Two-sided Dirac bounds for a quark with scalar confinement

In the continuum in three dimensions (ħ = c = 1, unit mass), the radial Dirac equations are G′ + κG/r = (1 + S + E − V)F and F′ − κF/r = (1 + S − E + V)G, with V = −0.6e^(−r)/r and S = 0.05r^(3/2). The less singular solution is taken at r = 0. Bound the lowest level above −1 for κ = −1, κ = −2 and κ = 1. Errors are relative to E.

Bounds are rounded outwards (lower ones down, upper ones up). Errors come from the printed numbers.

Eliminating F shows that Q = ∫[(G′ + κG/r)²/(1 + S + E − V) + (1 + S − E + V)G²] dr vanishes on an eigenfunction. Its denominator is positive for E > −1, as V ≤ S. Completing the square with any guess y(r) for −F/G gives Q ≥ ∫(1 + y²)(L − E)G² dr, where L = V + ((1 + S)(1 − y²) + y′ − 2κy/r)/(1 + y²). So E ≥ inf L. Since Q falls as E rises, any G with Q < 0 at a trial energy puts a level below it (Talman's minimax). Averages are taken in G². From a simple start, and with coefficients from convex optimization, each step adds the term that does best and can be rounded and proved in interval arithmetic, with near ties going to the shorter formula. A few of the others, picked by rank, are compared with it, using unrounded and uncertified optima. The tables give L at a few radii, the lower bound's error, and the time to round and prove it. Errors are measured from the middle of a validated node count's interval.

Take κ = −1.
1. With y = 1/3, L = V + (8(1 + S)/9 + 2/(3r))/(10/9) ≥ 1.172, tightest at r ≈ 2.1.
2. Adding r e^(−r) removes 72% of the error. That gain would be 83% as large with r/(1 + r²) and 32% with r/√(0.01 + r²). With y = 0.36 − 0.16r e^(−r), y′ + 2y/r = 0.72/r + 0.16(r − 3)e^(−r) and L ≥ 1.199, tightest at r ≈ 2.2.
3. Adding r/(1 + r²) removes 42% of the error. That gain would be 37% as large with e^(−5r) and under 1% with e^(−2r). With y = 0.354 − 0.34r e^(−r) + 0.142r/(1 + r²), y′ + 2y/r = 0.708/r + 0.34(r − 3)e^(−r) + 0.142(3 + r²)/(1 + r²)² and L ≥ 1.2034, tightest at r ≈ 0.31 and 2.5.
A node count gives 1.20953 < E < 1.20954.
step | L(0.3) | L(0.84) | L(1.7) | L(2.8) | L(4) | error | time
1 | 1.325 | 1.237 | 1.177 | 1.189 | 1.267 | 3.1% | 20 ms
2 | 1.216 | 1.205 | 1.203 | 1.205 | 1.258 | 0.87% | 80 ms
3 | 1.2035 | 1.2061 | 1.2077 | 1.2044 | 1.2422 | 0.51% | 0.1 s
G = r e^(−0.83r) has ⟨V + S⟩ ≈ −0.057983 and ⟨0.83²/(2.2158 + S − V)⟩ ≈ 0.273696, whose sum is below 0.2158, so E ≤ 1.2158 (0.52%). The Schrödinger equation gives about 1.2670, rest mass included, which these bounds exclude even without the node count.

Take κ = −2.
1. With y = 0.27, L = V + (0.9271(1 + S) + 1.08/r)/1.0729 ≥ 1.412, tightest at r ≈ 2.8.
2. Adding r e^(−r) removes 69% of the error. That gain would be 93% as large with r/√(100 + r²). With y = 0.33 − 0.41r e^(−r), y′ + 4y/r = 1.32/r + 0.41(r − 5)e^(−r) and L ≥ 1.45, tightest at r ≈ 3.3.
3. Adding r e^(−0.5r) removes 58% of the error. That gain would be 83% as large with r/√(100 + r²). With y = 0.46 − 0.3r e^(−r) − 0.203r e^(−0.5r), y′ + 4y/r = 1.84/r + 0.3(r − 5)e^(−r) + 0.1015(r − 10)e^(−0.5r) and L ≥ 1.46, tightest at r ≈ 1.8 and 3.6.
A node count gives 1.467196 < E < 1.467197.
step | L(1) | L(2) | L(3) | L(4.1) | L(6) | error | time
1 | 1.693 | 1.449 | 1.414 | 1.466 | 1.667 | 3.8% | 10 ms
2 | 1.458 | 1.467 | 1.452 | 1.465 | 1.605 | 1.2% | 0.1 s
3 | 1.5301 | 1.4612 | 1.4617 | 1.4616 | 1.5150 | 0.49% | 0.2 s
G = r² e^(−0.83r) has ⟨V + S⟩ ≈ 0.24266 and ⟨0.83²/(2.489 + S − V)⟩ ≈ 0.24621, whose sum is below 0.489, so E ≤ 1.489 (1.5%). G = r² e^(−1.75√(r² + 36)) has ⟨V + S⟩ ≈ 0.2463903 and ⟨(1.75r/√(36 + r²))²/(2.46797 + S − V)⟩ ≈ 0.2215786, whose sum is below 0.46797, so E ≤ 1.46797 (0.053%).

Take κ = 1.
1. With y = −0.34, L = V + (0.8844(1 + S) + 0.68/r)/1.1156 ≥ 1.16, tightest at r ≈ 2.1.
2. Adding 1/(1 + r) removes 96% of the error. That gain would be 97% as large with r/(2 + r). With y = 0.61 − 2.74/(1 + r), y′ − 2y/r = −1.22/r + 2.74(2 + 3r)/(r(1 + r)²) and L ≥ 1.455, tightest at r ≈ 3.2.
3. Adding r/√(4 + r²) removes 64% of the error. That gain would be 47% as large with r e^(−0.5r). With y = 1.5 − 3.89/(1 + r) − 0.7187r/√(4 + r²), y′ − 2y/r = −3/r + 3.89(2 + 3r)/(r(1 + r)²) + 1.4374(2 + r²)/(4 + r²)^(3/2) and L ≥ 1.4629, tightest at r ≈ 1.5 and 3.8.
A node count gives 1.46725 < E < 1.46726.
step | L(0.6) | L(1.6) | L(2.7) | L(3.9) | L(6) | error | time
1 | 1.28 | 1.18 | 1.18 | 1.25 | 1.48 | 21% | 20 ms
2 | 1.494 | 1.465 | 1.458 | 1.463 | 1.560 | 0.84% | 0.1 s
3 | 1.4974 | 1.4631 | 1.4658 | 1.4630 | 1.4928 | 0.30% | 0.3 s
G = r² e^(−0.88r) has ⟨V + S⟩ ≈ 0.21321 and ⟨(3/r − 0.88)²/(2.481 + S − V)⟩ ≈ 0.26744, whose sum is below 0.481, so E ≤ 1.481 (0.94%). G = r² e^(−1.41√(r² + 16)) has ⟨V + S⟩ ≈ 0.230269 and ⟨(3/r − 1.41r/√(16 + r²))²/(2.4727 + S − V)⟩ ≈ 0.242356, whose sum is below 0.4727, so E ≤ 1.4727 (0.37%).

Without the node counts, the best bounds above put E(−2) − E(−1) between 0.244 and 0.265, and E(1) − E(−2) between −0.006 and 0.013, which leaves the sign of this spin–orbit splitting open.